Ising model on the layered tetragonal lattice, with J₁, J₂, J₃, W and h

The infinite layered tetragonal lattice consists of the integer points (x, y, z), with metric R² = 2x² + 2y² + 3z². Each site has a spin σ = ±1, and H = Σ J σᵢσⱼ + Σ W σᵢσⱼσₖ − Σ h σᵢ, counting each pair once, with couplings labelled by symmetry class. W acts on every image of the right triangle (0,0,0), (1,0,0), (0,1,0) (4 per site).

class | R² | example | pairs per site
1 | 2 | (0,0,0) to (1,0,0) | 2
2 | 3 | (0,0,0) to (0,0,1) | 1
3 | 4 | (0,0,0) to (1,1,0) | 2

Bound the ground-state energy per site, E₀, for (J₁, J₂, J₃, W, h) = (3, −1, −1, 1, 14), (4, 1, 2, 1, 12) and (3, −1, 1, −1, 7).

With spatial averages M = ⟨σ⟩, C = ⟨σᵢσⱼ⟩ and T = ⟨σᵢσⱼσₖ⟩, the energy per site is E = 2J₁C₁ + J₂C₂ + 2J₃C₃ + 4WT − hM. An inequality that holds in every state of a small cluster can be averaged over all the cluster's symmetry images. That makes it a linear constraint on these moments in any configuration, periodic or not. Below, a, b, c, … are the values on a cluster's sites, in order, and brackets give the classes of their pairs. Each step adds a constraint that the last optimum violates, and minimizes E again. The steps were picked from a wider search, with the final certificate known.

For (3, −1, −1, 1, 14), E = −14M + 6C₁ − C₂ − 2C₃ + 4T. Term by term, E ≥ −27 at the moments (M, C₁, C₂, C₃, T) = (1, −1, 1, 1, −1).
On the pair a (0,0,0), b (1,0,0) [in class 1], L₁ = ⟨(1−a)(1−b)⟩ = 1 − 2M + C₁ ≥ 0. It was −2 at the last optimum; now linear programming gives E ≥ −15 at (1, 1, 1, 1, −1).
On the right triangle a (0,0,0), b (1,0,0), c (0,1,0) [bc in class 3; abc in T], ⟨(1−a)(1−b)(1+c) + (1−a)(1+b)(1−c)⟩ = 2 − 2M − 2C₃ + 2T, so L₂ = 1 − M − C₃ + T ≥ 0. It was −2; now E ≥ −11 at (1, 1, 1, −1, −1).
On (0,0,0), (1,1,0) [in class 3], L₃ = ⟨(1−a)(1−b)⟩ = 1 − 2M + C₃ ≥ 0. It was −2, but (1/3, −1/3, 1, −1/3, −1) still reaches −11.
On the square a (0,0,0), b (1,0,0), c (0,1,0), d (1,1,0) [ab, ac, bd, cd in class 1; ad, bc in 3], ⟨(a+b+c+d−1)²⟩ = 5 − 8M + 8C₁ + 4C₃ ≥ 1, as the sum is odd, so L₄ = 1 − 2M + 2C₁ + C₃ ≥ 0. It was −2/3; now E ≥ −10 at (1/2, 0, 1, 0, −1/2).
The certificate is E + 10 = 3L₁ + 4L₂ + (1/2)L₃ + (3/2)L₄ + (1 − C₂), in which no term is negative. From above, a search of periodic cells suggests σ = −1 only at (0,0,0), with periods (0,0,1), (2,0,0), (0,2,0) (4-site cell). Per cell 4 of 8, 0 of 4 and 4 of 8 pairs are antiparallel, which matches the optimum, so E₀ = −10.
Relative to the ordering energy (a uniformly random configuration’s energy minus this one’s), 10, the gap went 170%, 50%, 10%, 10%, 0, and dropping one constraint reopens it to 30% (L₁), 50% (L₂), 10% (L₃) or 10% (L₄). For general couplings the multipliers are (h − 4J₃ − 12W)/2 on L₁, 4W on L₂, (4J₃ + 4W + h − 4J₁)/4 on L₃, (4J₁ + 4J₃ + 12W − h)/4 on L₄ and −J₂ on (1 − C₂). Varying J₂ alone, the proof holds for J₂ ≤ 0. Above 0 the structure is beaten by σ = −1 only at (0,0,0), with periods (1,1,1), (1,−1,1), (−1,1,1) (4-site cell), with moments (1/2, 0, 0, 0, −1/2).

For (4, 1, 2, 1, 12), E = −12M + 8C₁ + C₂ + 4C₃ + 4T. With L₁ to L₄, E ≥ −31/3 at (1/3, 0, −1, −1/3, −1).
On (0,0,0), (0,0,1) [in class 2], L₅ = ⟨(1−a)(1−b)⟩ = 1 − 2M + C₂ ≥ 0. It was −2/3; now E ≥ −29/3 at (1/3, 0, −1/3, −1/3, −1).
On (0,0,0), (1,0,0), (0,1,0) [ab, ac in 1; bc in 3; abc in T], L₆ = ⟨(1+a)(1−b)(1−c)⟩ = 1 − M − 2C₁ + C₃ + T ≥ 0. It was −2/3; now E ≥ −47/5 at (1/5, −1/5, −3/5, −1/5, −1).
On the square a (0,0,0), b (1,0,0), c (0,1,0), d (1,1,0), add these lines, whose means follow the arrows:
  a + b + c + d → 4M
  2(ab + ac + bd + cd) → 8C₁
  2(ad + bc) → 4C₃
  3(abc + abd + acd + bcd) → 12T
Over 2⁴ states the least sum is −4, so L₇ = 1 + M + 2C₁ + C₃ + 3T ≥ 0. It was −12/5; now E ≥ −8 at (1/2, 0, 0, 0, −1/2).
The certificate is E + 8 = (3/2)L₂ + (25/6)L₄ + L₅ + (3/4)L₆ + (7/12)L₇. Take σ = −1 only at (0,0,0), with periods (1,1,1), (1,−1,1), (−1,1,1) (4-site cell). Per cell 4 of 8, 2 of 4 and 4 of 8 pairs are antiparallel, which matches the optimum, so E₀ = −8.
Relative to the ordering energy, 8, the gap went 29%, 21%, 18%, 0, and dropping one constraint reopens it to 29% (L₄), 13% (L₅) or 18% (L₇). Dropping just L₂ or L₆ costs nothing. The simpler choice of σ = −1 only where x + y + z ≡ 0 mod 2 (2-site cell) has moments (0, −1, −1, 1, 0), so the certificate's nonzero term is L₆ = 4, and it lies (3/4)·4 = 3 above the lower bound.

For (3, −1, 1, −1, 7), E = −7M + 6C₁ − C₂ + 2C₃ − 4T. With L₁ to L₇, E ≥ −9 at (0, −1, 1, 1, 1).
On the sites of L₆, L₈ = ⟨(1−a)(1−b)(1−c)⟩ = 1 − 3M + 2C₁ + C₃ − T ≥ 0. It was −1; now E ≥ −20/3 at (−1/3, −1, 1, 1, 1).
On the sites of L₂, ⟨(1+a)(1−b)(1+c) + (1+a)(1+b)(1−c)⟩ = 2 + 2M − 2C₃ − 2T, so L₉ = 1 + M − C₃ − T ≥ 0. It was −4/3; now E ≥ −6 at (−1, −1, 1, −1, 1).
On (0,0,0), (1,0,0), (0,1,0) [ab, ac in 1; bc in 3], (a+b+c)² ≥ 1 gives L₁₀ = 1 + 2C₁ + C₃ ≥ 0. It was −2; now E ≥ −16/3 at (−1/3, −1/3, 1, −1/3, 1).
On the sites of L₄, ⟨(a+b+c+d+1)²⟩ = 5 + 8M + 8C₁ + 4C₃ ≥ 1, so L₁₁ = 1 + 2M + 2C₁ + C₃ ≥ 0. It was −2/3; now E ≥ −26/5 at (−1/5, −1/5, 1, −1/5, 1).
On the sites of L₇, add:
  −(a + b + c + d) → −4M
  2(ab + ac + bd + cd) → 8C₁
  2(ad + bc) → 4C₃
  −3(abc + abd + acd + bcd) → −12T
Over 2⁴ states the least sum is −4, so L₁₂ = 1 − M + 2C₁ + C₃ − 3T ≥ 0. It was −12/5; now E ≥ −5 at (0, −1, 1, 1, 0).
The certificate is E + 5 = (11/4)L₈ + L₉ + (1/6)L₁₁ + (1/12)L₁₂ + (1 − C₂). Take σ = −1 only where x + y ≡ 0 mod 2 (2-site cell). Per cell 4 of 4, 0 of 2 and 0 of 4 pairs are antiparallel, which matches the optimum, so E₀ = −5.
Relative to the ordering energy, 5, the gap went 80%, 33%, 20%, 6.7%, 4.0%, 0, and dropping one constraint reopens it to 3.3% (L₈) or 4.0% (L₁₂). Dropping just L₉ or L₁₁ costs nothing. For general couplings the multipliers are (4J₁ − 4J₃ + 4W + h)/4 on L₈, J₁ − 2J₃ on L₉, (4J₁ + 4W − h)/6 on L₁₁, (12J₃ − 8J₁ − 20W − h)/12 on L₁₂ and −J₂ on (1 − C₂). Varying h alone, the proof holds for −4 ≤ h ≤ 8. Above 8 the structure is beaten by σ = +1 everywhere, with moments (1, 1, 1, 1, 1).

The searches whose results were kept took 1 s.